A one-dimensional cluster ABCD with contact forces

The real line holds one particle A of mass 9, one particle B of mass 9, one particle C of mass 1 and a fixed centre D. H = Σpᵢ²/2mᵢ + Σgᵢⱼδ(xᵢ − xⱼ) over six pairs (ħ = 1), where g(AB) = −2, g(AC) = 1, g(AD) = 0, g(BC) = 0, g(BD) = −3 and g(CD) = −2. Is ABCD stable, and where is the bottom E of its spectrum?

Decimal bounds are rounded outwards (lower ones down, upper ones up). Percentages come from the printed bounds.

A pair of reduced mass μ has the cusp exp(−κ|x|), with κ = −μg: κ(AB) = 2 × 9/2 = 9, κ(AC) = −1 × 9/10 = −9/10, κ(AD) = 0 × 9 = 0, κ(BC) = 0 × 9/10 = 0, κ(BD) = 3 × 9 = 27 and κ(CD) = 2 × 1 = 2. So AB is bound at −½ × 9 × 2 = −9, BD is bound at −½ × 27 × 3 = −81/2 and CD is bound at −½ × 2 × 2 = −2.

Share each particle's kinetic energy equally among its attractive pairs (one for A, two for B, one for C), which then have reduced masses μ(AB) = 6, μ(BD) = 18 and μ(CD) = 1. Dropping the AC repulsion leaves E ≥ −Σμg²/2 = −95.

Barta: E is at least the least Hψ/ψ of any positive ψ. The product ψ of the six cusps cancels every δ, and decays in each gap at the rate a = Σκ of the pairs spanning it. With vᵢ = −∂ᵢ ln ψ/mᵢ, the twelve orderings up to reflection have
ordering | a | v | Hψ/ψ = −Σ½mv² | probability
ABCD | 81/10, 261/10, 29 | −9/10, −2, −29/10, 0 | −517/20 | 0.0107
ABDC | 81/10, 261/10, 11/10 | −9/10, −2, 0, 11/10 | −89/4 | 0.2811
ACBD | 81/10, 11, 29 | −9/10, −29/10, −2, 0 | −517/20 | 0.0253
ACDB | 81/10, 11, 36 | −9/10, −29/10, 0, 4 | −1597/20 | 0.0204
ADBC | 81/10, 371/10, 11/10 | −9/10, 0, 4, 11/10 | −305/4 | 0.1977
ADCB | 81/10, 371/10, 36 | −9/10, 0, 11/10, 4 | −305/4 | 0.0060
BACD | 36, 261/10, 29 | −4, 11/10, −29/10, 0 | −1633/20 | 0.0024
BADC | 36, 261/10, 11/10 | −4, 11/10, 0, 11/10 | −1561/20 | 0.0632
BCAD | 36, 371/10, 29 | −4, −11/10, 9/10, 0 | −305/4 | 0.0017
BDAC | 36, 11, 11/10 | −4, 0, 11/10, 11/10 | −1561/20 | 0.1500
CABD | 11/10, 11, 29 | −11/10, −11/10, −2, 0 | −481/20 | 0.1863
CBAD | 11/10, 371/10, 29 | −11/10, −4, 9/10, 0 | −305/4 | 0.0552
The least value, in BACD, proves E ≥ −1633/20 = −81.6500. The probabilities go as 1/Πa, and averaging with their unrounded values gives E ≤ −50.0084.

The v need not be a gradient. Squaring ∂ᵢ + mᵢvᵢ proves E ≥ −max Σ½mv² whenever the separation speeds of two neighbours, before and after their exchange, add up to at least −2g: 4 for AB, −2 for AC, 0 for AD, 0 for BC, 6 for BD and 4 for CD. The centre D keeps v = 0. The optimum rounds to this, with v reversed and negated in mirror images.
ordering | v | Σ½mv²
ABCD | −2.41, −2.42, −2.53, 0 | 55.6907
ABDC | −2.26, −2.66, 0, 1.47 | 55.90485
ACBD | −1.85, −2.93, −2.82, 0 | 55.4795
ACDB | −1.15, −2.96, 0, 3.18 | 55.83785
ADBC | −1.04, 0, 3.34, 1.01 | 55.57745
ADCB | −0.93, 0, 1.04, 3.37 | 55.5389
BACD | −3.29, 0.72, −3.09, 0 | 55.8153
BADC | −3.34, 1.06, 0, 0.91 | 55.67045
BCAD | −3.38, −0.88, 0.93, 0 | 55.68905
BDAC | −3.34, 0, 1.06, 0.87 | 55.63485
CABD | −1.35, −2.27, −2.66, 0 | 55.9395
CBAD | −0.85, −3.35, 1.04, 0 | 55.7297
In ADBC, for instance, AD has 1.04 − 1.04 = 0 with DABC, DB has 3.34 + 2.66 = 6 with ABDC and BC has −2.33 + 2.33 = 0 with ADCB. Hence E ≥ −55.9395.

For an upper bound, let the rate in a gap depend freely on the two groups that it separates: a = 12.3 for A–BCD, 32.6 for B–ACD, 1.2 for C–ABD, 35 for D–ABC, 32.9 for AB–CD, 14.4 for AC–BD and 33.9 for AD–BC.
ordering | probability, rounded to sum to 1 | v | Σ½mv² | contacts Σga
ABCD | 0.0074 | −41/30, −103/45, −2.1, 0 | 34.19 | −24.6 − 70 = −94.6
ABDC | 0.2168 | −41/30, −103/45, 0, 1.2 | 32.70 | −24.6 − 98.7 − 2.4 = −125.7
ACBD | 0.0170 | −41/30, −2.1, −103/45, 0 | 34.19 | 12.3 − 105 = −92.7
ACDB | 0.0182 | −41/30, −2.1, 0, 163/45 | 69.65 | 12.3 − 28.8 − 97.8 = −114.3
ADBC | 0.2105 | −41/30, 0, 109/30, 1.2 | 68.53 | −101.7
ADCB | 0.0078 | −41/30, 0, 1.3, 163/45 | 68.29 | −67.8
BACD | 0.0028 | −163/45, −1/30, −2.1, 0 | 61.25 | −65.2 + 32.9 − 70 = −102.3
BADC | 0.0818 | −163/45, −1/30, 0, 1.2 | 59.77 | −65.2 − 2.4 = −67.6
BCAD | 0.0027 | −163/45, −1.3, −11/90, 0 | 59.95 | 33.9
BDAC | 0.1869 | −163/45, 0, 22/15, 1.2 | 69.44 | −97.8 + 1.2 = −96.6
CABD | 0.1741 | −1.2, −22/15, −103/45, 0 | 33.98 | 1.2 − 28.8 − 105 = −132.6
CBAD | 0.0740 | −1.2, −109/30, −11/90, 0 | 60.19 | −67.8
The unrounded entries give E ≤ −52.7097, and sums of 3, 8 and 24 such functions give −53.1816, −53.6227 and −53.7023 (1.1 s).

Against E ≤ −53.7023, relative gaps are 77% for shared kinetic energy, 52% for Barta and 3.8% for the unrounded v, whose bound is −55.7236 (30 ms). Dropping the AC repulsion lowers that to −57.029.

The same bound on the fragments gives thresholds of at least −55.1193 for C + ABD, −85/2 for A + BCD, −81/2 for AC + BD, −11 for AB + CD, at least −9.0001 for D + ABC, at least −2.0001 for B + ACD and 0 for AD + BC. The upper bound is not below the value for C + ABD, so stability is left open.